Freezing one spin at a time: a lower bound for a C₁₃H₁₃ cation with one hexagon in the Hubbard model

The neutral parent is C₁₃H₁₃, with the SMILES [CH2]C(=C)c1cccc(C(=C)C=C)c1. Its 13 carbons, numbered in that order, have one π orbital each, and the 13 bonds are 1–2–3, 4–5–…–10, 11–12, 2–4, 4–13, 8–13 and 9–11. The Hamiltonian is H = −t Σ hᵢⱼ + U Σ nᵢ↑nᵢ↓, where hᵢⱼ = Σσ (c†ᵢσ cⱼσ + h.c.) hops along a bond. Here t = 1 and U = 4, so energies are in units of t.

We bound E₀, the lowest energy of this finite lattice model with 12 π electrons, from below using only 13×13 matrices.

Bounds are rounded outwards (lower ones down, upper ones up), unless marked “about”. Gaps and percentages come from the printed numbers.

The Hückel levels are ±2.298, ±1.894, ±1.473, ±1, ±0.821, ±0.537 and 0, so 12 free electrons close a shell below a gap of 0.537. Minimizing the one-body part and the interaction separately gives about −16.05. From above, the best determinant found, which breaks spin symmetry with |n↑ − n↓| up to 0.88, gives −6.845 and a matrix-product state of bond dimension 200 gives E₀ ≤ −8.420, a correlation energy of 1.575.

Every multiplet has a state with six electrons of each spin. Write H = H↑ + H↓, where H↑ has the up spins' one-body terms and half of the interaction. The down electrons don't move in H↑ (a Falicov–Kimball model), so its minimum is found by freezing them on six atoms, raising those by 2, and filling the lowest six levels. H↓ has the same minimum. There are 1,716 patterns, in 1,254 symmetry classes, and all were bounded in interval arithmetic in 0.1 s. These are the lowest eight and the highest two. A bond is cut if just one of its ends holds a frozen electron.

frozen on | equivalent patterns | bonds cut | moving electrons there | energy ≥
{1, 3, 4, 6, 10, 11} | 1 | 10 | 0.88 | −4.9418
{1, 3, 6, 8, 10, 11} | 1 | 10 | 0.89 | −4.9365
{1, 3, 4, 8, 10, 11} | 1 | 11 | 0.91 | −4.9143
{1, 3, 4, 6, 8, 10} | 1 | 11 | 0.91 | −4.9002
{1, 3, 7, 9, 12, 13} | 1 | 10 | 0.92 | −4.8541
{1, 3, 4, 6, 9, 12} | 1 | 11 | 0.93 | −4.8540
{1, 3, 4, 6, 8, 12} | 1 | 11 | 0.92 | −4.8503
{1, 3, 5, 7, 9, 12} | 1 | 10 | 0.93 | −4.8501
{2, 4, 5, 6, 7, 8} | 1 | 5 | 1.22 | −3.5943
{4, 5, 6, 7, 8, 13} | 1 | 2 | 1.20 | −3.5095

With {1, 3, 4, 6, 10, 11} frozen, the filled levels are −1.968, −1.216, −0.795, −0.522, −0.297 and −0.143, and the next is 1.368. Before rounding, the filled levels add up to the table's first energy, so E₀ ≥ 2×(−4.9418) = −9.8836. That closes 81% of the distance from −16.05 to the upper bound and leaves 93% of the correlation energy.

Nothing yet makes the frozen and the moving electrons share one density, as the two spins do at Sᶻ = 0 in any multiplet. Adding Σ wᵢ(nᵢ↑ − nᵢ↓) to H↑ and subtracting it from H↓ leaves H unchanged, and keeps the halves mirror images. A moving electron now pays wᵢ and a frozen one −wᵢ. The table gives mean densities per spin and atom for the pattern above, each rounded on its own, and tuned values of w, with w₁ = 0.

equivalent atoms | frozen | moving | trial state | w
1, 3 | 1 | 0.09 | 0.49 | 0
2 | 0 | 0.76 | 0.48 | 0.19
4 | 1 | 0.22 | 0.46 | 0.18
5 | 0 | 0.79 | 0.44 | 0.13
6 | 1 | 0.19 | 0.47 | 0.15
7 | 0 | 0.73 | 0.45 | 0.13
8 | 0 | 0.48 | 0.43 | 0.18
9 | 0 | 0.74 | 0.43 | 0.16
10 | 1 | 0.10 | 0.45 | 0.02
11 | 1 | 0.19 | 0.47 | 0.13
12 | 0 | 0.87 | 0.47 | 0.05
13 | 0 | 0.73 | 0.46 | 0.12

lowest patterns now | bonds cut | filled levels' sum ≥ | Σw over the pattern | energy ≥
{2, 5, 6, 8, 10, 13} | 9 | −3.8744 | 0.79 | −4.6644
{1, 3, 4, 6, 8, 11} | 12 | −4.0232 | 0.64 | −4.6632
{1, 2, 5, 7, 9, 13} | 11 | −3.9324 | 0.73 | −4.6624
{1, 3, 4, 6, 8, 12} | 11 | −4.1012 | 0.56 | −4.6612
{2, 6, 8, 10, 11, 12} | 10 | −3.9405 | 0.72 | −4.6605
{1, 2, 5, 7, 11, 13} | 10 | −3.9602 | 0.7 | −4.6602

So E₀ ≥ 2×(−4.6644) = −9.3288, and the gap shrinks by 38%, to 58% of the correlation energy. For other U and electron numbers N the same steps give:

U | N | a lowest pattern at w = 0 | bonds cut | E₀ ≥ | with tuned w | E₀ ≤ (determinant)
−4 | 12 | {2, 5, 7, 9, 12, 13} | 13 | −32.543 | −32.324 | −30.006
0.5 | 12 | {1, 3, 4, 6, 10, 11} | 10 | −14.873 | −14.703 | −14.611
2 | 12 | {1, 3, 4, 6, 10, 11} | 10 | −12.166 | −11.712 | −10.428
8 | 12 | {1, 3, 4, 6, 10, 11} | 10 | −7.507 | −6.969 | −4.231
16 | 12 | {1, 3, 4, 6, 10, 12} | 9 | −5.711 | −5.341 | −2.985
4 | 10 | {1, 3, 10, 11, 12} | 4 | −11.881 | −10.649 | −8.166
4 | 14 | {2, 5, 7, 8, 9, 12, 13} | 10 | −5.884 | −5.329 | −2.845